20 particles with the Coulomb repulsion 1/r in a periodic 3D cell

20 identical classical particles lie in a periodic cell of volume 20, which is a 1 : 1 : 2 box. They and their images interact by v(r) = 1/r, in a uniform neutralizing background. Enclose e₀, the least value of the energy per particle e.

Bounds, including those on the frustration, are rounded outwards (lower ones down, upper ones up). Gaps come from the printed bounds.

The edges are 2.154, 2.154, 4.309, and the wave exp(2πik·x) with indices (n₁ n₂ n₃) has k² = q/18.566, where q = 4n₁² + 4n₂² + n₃². Take Ewald's split v = s + w with s = erfc(√π r)/r, and let a hat denote the Fourier transform. Then e = b + ½ Σ s(r) + ½ Σ m ŵ(k). The first sum is over a particle's partners and images, averaged over particles, and the second over k ≠ 0, with m = |Σ exp(2πik·x)|²/400. The constant is b = [−ŝ(0) − w(0)]/2 = −1.5. Both sums are nonnegative, and a particle's own images give 6.17×10⁻⁸, so e₀ ≥ −1.5000.

A Bravais lattice fits if its reciprocal basis has integer indices with determinant ±20. The best found are:
basis | q | first three r (partners) | ½ Σ s | ½ Σ m ŵ | e, at most
(2 0 −2) (1 2 1) (0 0 5) | 20, 21, 25 | 1.055 (2), 1.077 (2), 1.083 (2) | 0.027904 | 0.031122 | −1.440974
(2 0 2) (0 2 2) (0 0 5) | 20, 20, 25 | 1.055 (2), 1.077 (4), 1.16 (4) | 0.02836 | 0.03191 | −1.43973
(1 2 0) (2 0 −2) (2 0 3) | 20, 20, 25 | 0.987 (2), 1.077 (2), 1.125 (2) | 0.03016 | 0.03283 | −1.43701
(1 0 4) (1 −2 1) (2 0 −2) | 20, 21, 20 | 1.016 (2), 1.055 (2), 1.077 (2) | 0.030608 | 0.034085 | −1.43530
The best of 304 numerical descents is lower by 0.000154. A particle's nearest partners average 0.4 at 1.03, 2 at 1.08, 4.8 at 1.09–1.10, 0.8 at 1.14 and 4 at 1.20, and its verified energy gives e₀ ≤ −1.441128.

Following Delsarte and Yudin, move a function g(x) = Σ g_k cos(2πk·x)/20 from the first sum to the second. Both stay nonnegative if g lies below s summed over images and g_k ≥ −ŵ(k), and the bound rises by [g₀ − g(0)]/2. Linear programs find g, and Taylor bounds on boxes prove the inequality. Gaps are relative to the 0.0589 between b and the upper bound. Unused waves have g_k = 0, so their ½ Σ m ŵ is dropped, which is listed for the best trial on the same scale. The relaxed (dual) optimum can give an unused wave an impossible m ≤ −0.002, and the first with k² < 5.5 is named.
q up to | waves | lower bound | gap | dropped | violated | seconds
5 | 16 | −1.4941 | 90% | 53% | m(1 0 2) = −0.44 | 0.2
13 | 54 | −1.4770 | 61% | 53% | m(1 1 3) = −0.16 | 0.2
21 | 116 | −1.4684 | 46% | 24% | m(2 2 1) = −0.25 | 0.4
45 | 344 | −1.44523 | 7.0% | under 0.1% | m(2 2 4) = −0.094 | 0.5
68 | 592 | −1.44428 | 5.4% | under 0.1% | m(1 1 8) = −0.058 | 1.7
89 | 926 | −1.444217 | 5.2% | under 0.1% | m(4 3 0) = −0.058 | 1.9
So −1.444217 ≤ e₀ ≤ −1.441128.

Some waves of the best certificate, with m averaged over those related by symmetry (uncertified; 0 means zero within the solvers' tolerance):
indices | number | q | k | ŵ | ŵ + g_k | m, relaxed | m, trial
(0 0 1) | 2 | 1 | 0.232 | 4.99 | 5.02 | 0 | 1×10⁻⁸
(0 0 2) | 2 | 4 | 0.464 | 0.751 | 0.747 | 0 | 3×10⁻⁸
(1 0 0) | 4 | 4 | 0.464 | 0.751 | 0.749 | 0 | 0
(0 0 3) | 2 | 9 | 0.696 | 0.143 | 0.124 | 0 | 7×10⁻⁸
(1 1 2) | 8 | 12 | 0.804 | 0.0646 | 0.0459 | 0 | 0
(1 0 3) | 8 | 13 | 0.837 | 0.0504 | 0.0315 | 0 | 0
(0 0 4) | 2 | 16 | 0.928 | 0.0246 | 0.00678 | 0 | 2×10⁻⁷
(2 0 0) | 4 | 16 | 0.928 | 0.0246 | 0.00805 | 0 | 0.0055
(1 1 3) | 8 | 17 | 0.957 | 0.0196 | 0.0054 | 0 | 0
(2 0 1) | 8 | 17 | 0.957 | 0.0196 | 0.00602 | 0 | 0.012
(1 0 4) | 8 | 20 | 1.038 | 0.0100 | 0 | 0.042 | 0
(2 0 2) | 8 | 20 | 1.038 | 0.0100 | 0 | 0.10 | 0.24
(2 1 0) | 8 | 20 | 1.038 | 0.0100 | 1.9×10⁻⁵ | 0 | 0.027
(2 1 1) | 16 | 21 | 1.064 | 0.00806 | 0 | 0.10 | 0.083
(1 1 4) | 8 | 24 | 1.137 | 0.00424 | 0 | 0.099 | 0
(2 1 2) | 16 | 24 | 1.137 | 0.00424 | 0 | 0.22 | 0.15
(0 0 5) | 2 | 25 | 1.160 | 0.00344 | 0 | 0.47 | 1
(2 0 3) | 8 | 25 | 1.160 | 0.00344 | 0 | 0.33 | 0.24
(1 0 5) | 8 | 29 | 1.250 | 0.00151 | 0 | 0.13 | 0
(2 1 3) | 16 | 29 | 1.250 | 0.00151 | 0 | 0.059 | 0.15
Over all waves, and from unrounded values, the trial's ½ Σ (ŵ + g_k) m is 34% of the gap, with 9% from (2 0 1), and its pairs' s − g is the rest.

The infinite bcc crystal has e = −1.4442308. This cell provably frustrates it, by between 1.3×10⁻⁵ and 0.0032 per particle.